Weighted clusters for a compass-type model on a 3/8-depleted body-centred cubic lattice, K = (1, 1)

Spins 1/2 with Pauli matrices σ = (X, Y, Z) sit on an infinite body-centred cubic lattice with 3/8 of its sites removed. Its 3D cell has five sites (A, B1, B2, C1, C2), and B1(0,1,0) is B1 shifted by (0,1,0) cells. Each cell's eight bonds form two symmetry classes:
class 1, K₁ = 1: x-bonds A–B1(0,1,0), A–B2; y-bonds A–B1, A–B2(0,0,−1) (making sheets)
class 2, K₂ = 1: x-bonds A–C1, A–C2; y-bonds A–C1(1,0,0), A–C2(−1,0,0) (making one-dimensional strands)
H = Σ K σᵞᵢσᵞⱼ counts each bond once. Here γ is the bond's own axis. Bound the ground-state energy per site, e.

Bounds are rounded outwards (lower ones down, upper ones up). Gaps and percentages come from the printed numbers.

Let k₁, k₂ be the means of ⟨σᵞσᵞ⟩ over each class. Then e = 0.8 k₁ + 0.8 k₂. A symmetry that permutes the bonds' axes permutes X, Y and Z with them, by a rotation that includes time reversal if the permutation is odd. A site's half of its bonds splits by axis into anticommuting sums, with norms (2, 2) at A, (0.5, 0.5) at B1 and (0.5, 0.5) at C1. Their squares add, so e ≥ −(1/5)√(2² + 2²) − (2/5)√(0.5² + 0.5²) − (2/5)√(0.5² + 0.5²) ≥ −1.1314.

Any state bounds e from above. These repeat a unit along the given cell vectors, perhaps with commuting or disjoint gates on top, so that interval arithmetic can evaluate them on the infinite lattice.
optimized unit | repeated by | e ≤
five unentangled spins | (1,0,0) (0,1,0) (0,0,1) | −0.8 + 10⁻⁶
five spins with 8 commuting gates exp(−iθSᶻSᶻ), one a bond, in local axes | (1,0,0) (0,1,0) (0,0,1) | −0.8827
one 15-site cluster | (1,0,1) (1,−1,−1) (0,1,−1) | −0.8750
one 15-site cluster joined by three 4-site gates | (3,0,0) (0,1,0) (0,0,1) | −0.8939

For Anderson's cluster bound, spread one cell's total couplings, 4 for k₁ and 4 for k₂, over the matching terms in a cluster, to make an operator W. Averaged over its symmetry copies, ⟨W⟩ = 5e in the ground state, so e ≥ λ/5 for its lowest eigenvalue λ. The weights can be tuned, and other terms added with weights that cancel over equivalent places, since neither changes that average. These are five of 46 clusters tried with tuned weights, each the best trade-off of bound and simplicity in its size range, except V, picked as a weaker contrast:
I, C1 with its two neighbours and two further sites: C1, A, A(−1,0,0), B1, B2(−1,0,0)
II, a class-2 bond with five of its eight neighbours: A, C1, C2(−1,0,0), A(−1,0,0), B1, B2, B1(0,1,0)
III, a class-2 square with four of its twelve neighbours: A, C1, A(−1,0,0), C2(−1,0,0), B1, B1(0,1,0), B2(−1,0,0), B2(−1,0,−1)
IV, a class-1 bond with seven of its eight neighbours and two further sites: A, B1(0,1,0), B2, C2(−1,0,0), C2, B2(0,0,−1), C1, C1(1,0,0), A(0,1,0), A(−1,0,0), A(1,0,0)
V, A with its eight neighbours and two further sites: A, C1, C2, C1(1,0,0), C2(−1,0,0), A(1,0,0), A(−1,0,0), B1, B2, B1(0,1,0), B2(0,0,−1)

The table has certified lower bounds on e, with the number of free weights in brackets. The gap is from a row's best bound to the best trial state's energy, relative to that energy's magnitude, 0.8939.
cluster | sites | bonds by class | equal weights | tuned weights | added pair terms | added four-site terms | gap | seconds
I | 5 | 2+2 | −1.0929 | none free | none free | none free | 22% | <0.1
II | 7 | 3+4 | −1.0674 | −1.0347 (5) | −1.0347 (28) | not run | 16% | 0.1
III | 8 | 4+4 | −1.0098 | none free | none free | none free | 13% | 0.1
IV | 11 | 4+8 | −1.0123 | −0.9861 (10) | −0.9712 (97) | not run | 8.6% | 16
V | 11 | 4+8 | −1.0310 | −1.0260 (1) | −1.0260 (3) | not run | 15% | 0.6
On IV, tuned weights close 22% of the gap from −1.0123 and added pair terms 13%. The 8 sites of III beat the 11 of V by 0.0162.

Number the sites of IV from 1 to 11. Each row's terms share its weight evenly.
for | terms | equal weight | mean in a ground state of that W | tuned weight
k₁ | 1–2 | 1 | −0.546 | 1.7
k₁ | 1–3 | 1 | −0.777 | 0.5
k₁ | 1–6 | 1 | −0.566 | 1
k₁ | 2–9 | 1 | −0.797 | 0.8
k₂ | 1–4 | 0.5 | −0.431 | 0.8
k₂ | 1–5 | 0.5 | −0.641 | 0.5
k₂ | 1–7 | 0.5 | −0.641 | 0.5
k₂ | 1–8 | 0.5 | −0.431 | 0.8
k₂ | 4–10 | 0.5 | −0.712 | 0.4
k₂ | 5–11 | 0.5 | −0.592 | 0.3
k₂ | 7–10 | 0.5 | −0.592 | 0.3
k₂ | 8–11 | 0.5 | −0.712 | 0.4
Equal weights let k₂ be −0.712 on 4–10 but −0.431 on the equivalent 1–4. Tuning gives these two terms the weights 0.40 and 0.80, and both means become −0.582 in a mixture of the tuned W's lowest states. With these rounded weights, interval Cholesky factorization proves W ≥ −4.9312, so e ≥ −0.9863. The table's −0.9861 comes from a separate certificate, with the weights tuned to seven decimals.

The best lower bound is the table's entry for IV with added pair terms, whose certificate isn't printed. So −0.9712 ≤ e ≤ −0.8939, which is 0.0939 to 0.1712 below the unentangled state's −0.8. Diagonalizing 10 sites with periods (1,0,1) (1,−1,0) (0,1,−1) gives an uncertified −0.9129.
uncertified mean | optimum of cluster IV | best trial state | difference × coefficient in e
k₁ | −0.6193 | −0.5579 | 0.0491
k₂ | −0.5946 | −0.5596 | 0.0280
The last column adds up to 0.0771, which differs from cluster IV's gap of 0.0773 owing to rounding.

Retuning cluster IV, without added terms, at other values of K₂ gives these bounds, beside its uncertified means:
K₂ | e ≥ | k₁ | k₂
0.25 | −0.6437 | −0.67 | −0.56
0.5 | −0.7562 | −0.66 | −0.57
0.75 | −0.8705 | −0.66 | −0.57
1.25 | −1.1030 | −0.65 | −0.59
1.5 | −1.2208 | −0.64 | −0.59
2 | −1.4584 | −0.63 | −0.60
Used as a trial state at another K₂, the original ground state has energy e + (0.8 k₂)(K₂ − 1), which can't be below that row's bound. Since e ≤ −0.8939, K₂ = 2 gives k₂ ≥ (−1.4584 + 0.8939)/0.8 ≥ −0.706 and K₂ = 0.25 gives k₂ ≤ (−0.6437 + 0.8939)/(−0.6) ≤ −0.417.